H₅⁴⁺ as an irregular planar cluster, lowest π state: a lower bound from the local energy of a combination of Slater functions

An electron moves around these fixed nuclei, with positions (x, y, z) in bohr:
  1: charge 1 at (−1.2, −2.9, 0)
  2: charge 1 at (5.7, −3.1, 0)
  3: charge 1 at (−2.6, 5, 0)
  4: charge 1 at (−7.3, −1.7, 0)
  5: charge 1 at (5.3, 2.7, 0)
E is the lowest level that is odd in z. In atomic units, without the constant repulsion between the nuclei, H = −∇²/2 + V, where V is the sum over the nuclei of −(charge)/(distance from the nucleus). The lowest such state is χ = z times a positive function, as it has no nodes beyond those that its symmetry forces. Since ∇²χ = 0, ∇²(χf) = χΔf, where Δf = ∇²f + 2∇χ·∇f/χ.
A variational calculation with many Gaussians gives E ≈ −0.6557 (computed). The task is to prove a lower bound without a basis set.

Terms that are alike share a coefficient, and are written as sums:
  Σ is over all the nuclei
  Σ_A is over nucleus 1
  Σ_B is over nucleus 2
  Σ_C is over nucleus 3
  Σ_K is over the pair (2, 5), 5.8 apart
  Σ_L is over the pair (1, 4), 6.2 apart
  Σ_M is over the pair (1, 2), 6.9 apart
  Σ_N is over the pair (1, 3), 8.0 apart
  Σ_O is over the pair (3, 4), 8.2 apart
  Σ_P is over the pair (3, 5), 8.2 apart
Inside a sum, a is the electron's distance from the first nucleus and b from the second. So |∇a| = 1 and Δa = 4/a, and c = ∇a·∇b is the cosine of the angle between the directions to the two nuclei. Also r² = x² + y² + z².

For a positive function P, which may have cusps but no kink across a surface, the local energy of φ = χP is
  W = Hφ/φ = V − ΔP/(2P).
For any state ψ of this symmetry, integration by parts gives ⟨ψ|H − W|ψ⟩ = ∫|∇ψ − ψ∇φ/φ|²/2 ≥ 0, so E ≥ inf W (Barta's inequality). If P is a linear combination of fixed functions, W ≥ a given bound is one linear constraint on the coefficients for each point, so the best bound comes from linear programs, and needs no integrals. Only a few constraints are active. Adding a multiple of f to P changes W at the rate ((V − W)f − Δf/2)/P. The sum of these rates, weighted by the active constraints' Lagrange multipliers, is the rate at which the best bound starts to change, so it gives the coefficient's sign. The exception is an f that outgrows P far away, as a negative coefficient would then make P negative. Limits are for ε → 0⁺. Where W diverges, the constraint is that its leading coefficient is not negative, and the rates are those of that coefficient. The rates use the printed coefficients. Multipliers and optimized values are only computed. The multipliers add up to 1, apart from those where W diverges, and negligible ones are left out. “Proved” means that P > 0 and W ≥ the bound were verified for all configurations by interval arithmetic on boxes, with 1/r as a coordinate far away, and with each pole bounded through its coefficient. Proved bounds are rounded down, and the gaps and their percentages come from the bounds and E as printed.

Far away, W tends to −k²/2 if P falls off as exp(−kr), so the bound can only approach E if k ≤ √(−2E) ≈ 1.15. Start with equal orbitals on all the nuclei, P = Σ(exp(−1.1a)). At a nucleus, W has a pole with coefficient 2.2/P minus the charge. For one nucleus of each kind:
  nucleus 1: P ≈ 1.002, coefficient 1.196
  nucleus 2: P ≈ 1.002, coefficient 1.196
  nucleus 3: P ≈ 1.000, coefficient 1.200
  nucleus 4: P ≈ 1.001, coefficient 1.198
  nucleus 5: P ≈ 1.002, coefficient 1.196
No pole is negative, and E ≥ −1.05 is proved, which leaves a gap of 0.39 to the computed E. W is lowest at (0.8, 1.3, 0), 4.7 from nuclei 1 and 5, which is constraint (1).

Each new term comes from a scan of simple ones, with exponents and constants sized from the variational calculation. Every candidate in turn is added, with all the coefficients roughly optimized, and is set aside if that fails or makes them very large. One of the rest is picked by how close its bound comes to the computed E, with a penalty for a long formula. The other candidates shown are sampled afterwards, favouring those that gain, but leaving out any that beat it or nearly tie. Pairs of the candidates shown are tried too, though some may be skipped. A pair is kept only if it looks clearly better than those tried that include the term picked and have no tiny coefficient. The search also tries dropping a term that it added earlier. These tries are reported only when they are adopted.

Round 1. About 200 candidates are tried for a term βf, including these:
  f = y exp(−1.1√(10 + r²))/(10 + r²), Δf = (−7.7y/((10 + r²)√(10 + r²)) − 14y/(10 + r²)² + 1.21r²y/(10 + r²)² + 5.5r²y/((10 + r²)²√(10 + r²)) + 8r²y/(10 + r²)³) exp(−1.1√(10 + r²)).
  f = Σ_M(exp(−1.1a − 0.55b)), Δf = Σ_M((−4.4/a − 2.2/b + 0.3025(5 + 4c)) exp(−1.1a − 0.55b)).
  f = exp(−1.1√(50 + r²)), Δf = (1.21r²/(50 + r²) + 1.1r²/((50 + r²)√(50 + r²)) − 5.5/√(50 + r²)) exp(−1.1√(50 + r²)).
  f = Σ_O(ab exp(−0.55a − 0.55b)), Δf = Σ_O((4a/b + 4b/a − 1.1a(3 + c) − 1.1b(3 + c) + 2c + 0.605ab(1 + c)) exp(−0.55a − 0.55b)). It outgrows P far away, so β ≥ 0.
  f = Σ_B(exp(−1.1a)/(10 + a)), Δf = Σ_B((−4.4/(a(10 + a)) + 1.21/(10 + a) − 4/(a(10 + a)²) + 2.2/(10 + a)² + 2/(10 + a)³) exp(−1.1a)).
  f = Σ_P(exp(−0.55a − 0.55b)), Δf = Σ_P((−2.2/a − 2.2/b + 0.605(1 + c)) exp(−0.55a − 0.55b)).
With all the coefficients optimized again:
  f | rate at (1) | best β | bound
  y exp(−1.1√(10 + r²))/(10 + r²) | 0.20 | 0.038 | −1.04
  Σ_M(exp(−1.1a − 0.55b)) | −0.0014 | no gain (meaning under about 1% of what is left to gain)
  exp(−1.1√(50 + r²)) | 0.011 | 480 | −0.89
  Σ_O(ab exp(−0.55a − 0.55b)) | 0.29 | 2.8 | −1.03
  Σ_B(exp(−1.1a)/(10 + a)) | −0.00045 | −8.6 | −1.04
  Σ_P(exp(−0.55a − 0.55b)) | 0.12 | 20 | −0.99
Keep exp(−1.1√(50 + r²)), so that P = Σ(exp(−1.1a)) + β exp(−1.1√(50 + r²)).
With β = 400, E ≥ −0.9 is proved, which leaves a gap of 0.24.
At the optimum, the active constraint is:
  (1) (4.7, −0.3, 0), 3.0 from nucleus 2: multiplier 1

Round 2. About 200 candidates are tried for a term γf, including these:
  f = Σ_A(exp(−1.1a)), Δf = Σ_A((1.21 − 4.4/a) exp(−1.1a)).
  f = Σ_A(exp(−2a)), Δf = Σ_A((4 − 8/a) exp(−2a)).
  f = Σ_P((a² − b²) exp(−2a)), Δf = Σ_P((−16a + 8b²/a + 4a² − 4b² + 8bc) exp(−2a)).
  f = Σ_K(exp(−0.55a − 0.55b)), Δf = Σ_K((−2.2/a − 2.2/b + 0.605(1 + c)) exp(−0.55a − 0.55b)).
  f = Σ_P(exp(−0.55a − 1.1b)), Δf = Σ_P((−2.2/a − 4.4/b + 0.3025(5 + 4c)) exp(−0.55a − 1.1b)).
  f = Σ_M((a + b)² exp(−0.55a − 0.55b)), Δf = Σ_M((8(a + b)/a − 2.2(a + b)²/a + 8(a + b)/b − 2.2(a + b)²/b + 4(1 + c) − 4.4(1 + c)(a + b) + 0.605(1 + c)(a + b)²) exp(−0.55a − 0.55b)). It outgrows P far away, so γ ≥ 0.
With all the coefficients optimized again:
  f | rate at (1) | best γ | bound
  Σ_A(exp(−1.1a)) | −0.0029 | −0.87 | −0.890
  Σ_A(exp(−2a)) | −0.000035 | no gain
  Σ_P((a² − b²) exp(−2a)) | −0.000012 | no gain
  Σ_K(exp(−0.55a − 0.55b)) | 0.19 | 0.20 | −0.866
  Σ_P(exp(−0.55a − 1.1b)) | −0.00064 | −6.3 | −0.889
  Σ_M((a + b)² exp(−0.55a − 0.55b)) | 0.53 | 0.074 | −0.872
Keep Σ_K(exp(−0.55a − 0.55b)), so that P = Σ(exp(−1.1a)) + β exp(−1.1√(50 + r²)) + γ Σ_K(exp(−0.55a − 0.55b)).
With γ = 0.2 and β = 800, E ≥ −0.87 is proved, which leaves a gap of 0.21.
At the optimum, the active constraints are:
  (1) (−4.3, −2.3, 0), 3.1 from nucleus 4: multiplier 0.9997
  (2) (4.8, −0.3, 0), 2.9 from nucleus 2: multiplier 0.0003

Round 3. About 200 candidates are tried for a term δf, including these:
  f = r² exp(−1.1√(50 + r²)), Δf = (10 + 1.21r⁴/(50 + r²) + 1.1r⁴/((50 + r²)√(50 + r²)) − 9.9r²/√(50 + r²)) exp(−1.1√(50 + r²)). It outgrows P far away, so δ ≥ 0.
  f = Σ_L((b − a) exp(−1.1b)), Δf = Σ_L((−4/a + 4/b − 4.4(b − a)/b + 2.2(c − 1) + 1.21(b − a)) exp(−1.1b)).
  f = Σ_M(b exp(−1.1a)), Δf = Σ_M((4/b − 4.4b/a + 1.21b − 2.2c) exp(−1.1a)). It outgrows P far away, so δ ≥ 0.
  f = r² exp(−1.1√(10 + r²)), Δf = (10 + 1.21r⁴/(10 + r²) + 1.1r⁴/((10 + r²)√(10 + r²)) − 9.9r²/√(10 + r²)) exp(−1.1√(10 + r²)). It outgrows P far away, so δ ≥ 0.
With all the coefficients optimized again:
  f | rates at (1), (2) | weighted sum | best δ | bound
  r² exp(−1.1√(50 + r²)) | 0.00069, 0.000034 | 0.00069 | 39 | −0.850
  Σ_L((b − a) exp(−1.1b)) | 0.58, −0.000031 | 0.58 | 0.12 | −0.814
  Σ_M(b exp(−1.1a)) | 0.19, −0.0091 | 0.19 | 0.13 | −0.859
  r² exp(−1.1√(10 + r²)) | 0.014, 0.0018 | 0.014 | 0.68 | −0.859
Keep Σ_L((b − a) exp(−1.1b)), so that P = Σ(exp(−1.1a)) + β exp(−1.1√(50 + r²)) + γ Σ_K(exp(−0.55a − 0.55b)) + δ Σ_L((b − a) exp(−1.1b)).
With δ = 0.12, γ = 0.8 and β = 1000, E ≥ −0.815 is proved, which leaves a gap of 0.16.

Round 4. So far k = 1.1. Try other values in P = Σ(exp(−ka)) + β exp(−k√(50 + r²)) + γ Σ_K(exp(−0.5ka − 0.5kb)) + δ Σ_L((b − a) exp(−kb)), optimizing the coefficients for each:
  k = 0.82: −0.795
  k = 0.91: −0.796
  k = 0.99: −0.801
  k = 1: −0.802
  k = 1.1: −0.814
Keep k = 0.82, so that P = Σ(exp(−0.82a)) + β exp(−0.82√(50 + r²)) + γ Σ_K(exp(−0.41a − 0.41b)) + δ Σ_L((b − a) exp(−0.82b)).
With δ = 0.08, γ = 2 and β = 100, E ≥ −0.799 is proved, which leaves a gap of 0.14.

Round 5. About 200 candidates are tried for a term ηf, including these:
  f = Σ_M(exp(−0.41a − 0.41b)), Δf = Σ_M((−1.64/a − 1.64/b + 0.3362(1 + c)) exp(−0.41a − 0.41b)).
  f = Σ_K(exp(−0.82a − 0.41b)), Δf = Σ_K((−3.28/a − 1.64/b + 0.1681(5 + 4c)) exp(−0.82a − 0.41b)).
  f = Σ_M(a exp(−0.82b)), Δf = Σ_M((4/a − 3.28a/b + 0.6724a − 1.64c) exp(−0.82b)). It outgrows P far away, so η ≥ 0.
  f = Σ_K((b² − a²) exp(−2b)), Δf = Σ_K((8a²/b − 16b − 4a² + 8ac + 4b²) exp(−2b)).
  f = Σ_M((a − b)² exp(−0.41a − 0.41b)), Δf = Σ_M((8(a − b)/a − 1.64(a − b)²/a − 8(a − b)/b − 1.64(a − b)²/b + 4(1 − c) + 0.3362(1 + c)(a − b)²) exp(−0.41a − 0.41b)).
  f = Σ_K(ab exp(−a − b)), Δf = Σ_K((4a/b + 4b/a − 6a − 6b + 2c + 2ab − 2ac − 2bc + 2abc) exp(−a − b)).
  f = Σ_C(exp(−0.82a)/(10 + a)), Δf = Σ_C((−3.28/(a(10 + a)) + 0.6724/(10 + a) − 4/(a(10 + a)²) + 1.64/(10 + a)² + 2/(10 + a)³) exp(−0.82a)).
With all the coefficients optimized again:
  f | best η | bound
  Σ_M(exp(−0.41a − 0.41b)) | 0.46 | −0.780
  Σ_K(exp(−0.82a − 0.41b)) | −4.3 | −0.792
  Σ_M(a exp(−0.82b)) | no gain
  Σ_K((b² − a²) exp(−2b)) | no gain
  Σ_M((a − b)² exp(−0.41a − 0.41b)) | −0.075 | −0.777
  Σ_K(ab exp(−a − b)) | −4.6 | −0.792
  Σ_C(exp(−0.82a)/(10 + a)) | no gain
Keep Σ_M((a − b)² exp(−0.41a − 0.41b)), so that P = Σ(exp(−0.82a)) + β exp(−0.82√(50 + r²)) + γ Σ_K(exp(−0.41a − 0.41b)) + δ Σ_L((b − a) exp(−0.82b)) + η Σ_M((a − b)² exp(−0.41a − 0.41b)).
With η = −0.08, δ = 0.1, γ = 0.9 and β = 60, E ≥ −0.781 is proved, which leaves a gap of 0.13.
At the optimum, the active constraints are:
  (1) (−3.28, −0.77, 0), 3.0 from nucleus 1: multiplier 0.973
  (2) (3.6, −0.7, 0), 3.2 from nucleus 2: multiplier 0.02
  (3) (0.3, −1.6, 0), 2.0 from nucleus 1: multiplier 0.007
  (4) (ε − 7.3, −1.7, 0), on nucleus 4: the coefficient of 1/ε in W, multiplier 0.013

Round 6. About 200 candidates are tried for a term ζf, including these:
  f = Σ_N(exp(−0.41a − 0.41b)), Δf = Σ_N((−1.64/a − 1.64/b + 0.3362(1 + c)) exp(−0.41a − 0.41b)).
  f = Σ_P(b exp(−0.82a)), Δf = Σ_P((4/b − 3.28b/a + 0.6724b − 1.64c) exp(−0.82a)). It outgrows P far away, so ζ ≥ 0.
  f = Σ_N(exp(−0.656a − 0.164b)), Δf = Σ_N((−2.624/a − 0.656/b + 0.026896(17 + 8c)) exp(−0.656a − 0.164b)).
With all the coefficients optimized again:
  f | rates at (1), (2), (3), (4) | weighted sum | best ζ | bound
  Σ_N(exp(−0.41a − 0.41b)) | 0.021, −0.0025, 0.0059, −0.0073 | 0.020 | 2.3 | −0.769
  Σ_P(b exp(−0.82a)) | −0.083, −0.0061, −0.024, −0.043 | −0.082 | no gain
  Σ_N(exp(−0.656a − 0.164b)) | 0.038, −0.0055, 0.047, −0.012 | 0.037 | 2.4 | −0.754
Keep Σ_N(exp(−0.656a − 0.164b)), so that P = Σ(exp(−0.82a)) + β exp(−0.82√(50 + r²)) + γ Σ_K(exp(−0.41a − 0.41b)) + δ Σ_L((b − a) exp(−0.82b)) + η Σ_M((a − b)² exp(−0.41a − 0.41b)) + ζ Σ_N(exp(−0.656a − 0.164b)).
With ζ = 2.5, η = −0.1, δ = 0.1, γ = 4 and β = 70, E ≥ −0.757 is proved, which leaves a gap of 0.10.

In all, P = Σ(exp(−0.82a)) + 70 exp(−0.82√(50 + r²)) + 4 Σ_K(exp(−0.41a − 0.41b)) + 0.1 Σ_L((b − a) exp(−0.82b)) − 0.1 Σ_M((a − b)² exp(−0.41a − 0.41b)) + 2.5 Σ_N(exp(−0.656a − 0.164b))
gives E ≥ −0.757. The gap is 15% of the binding energy, −E.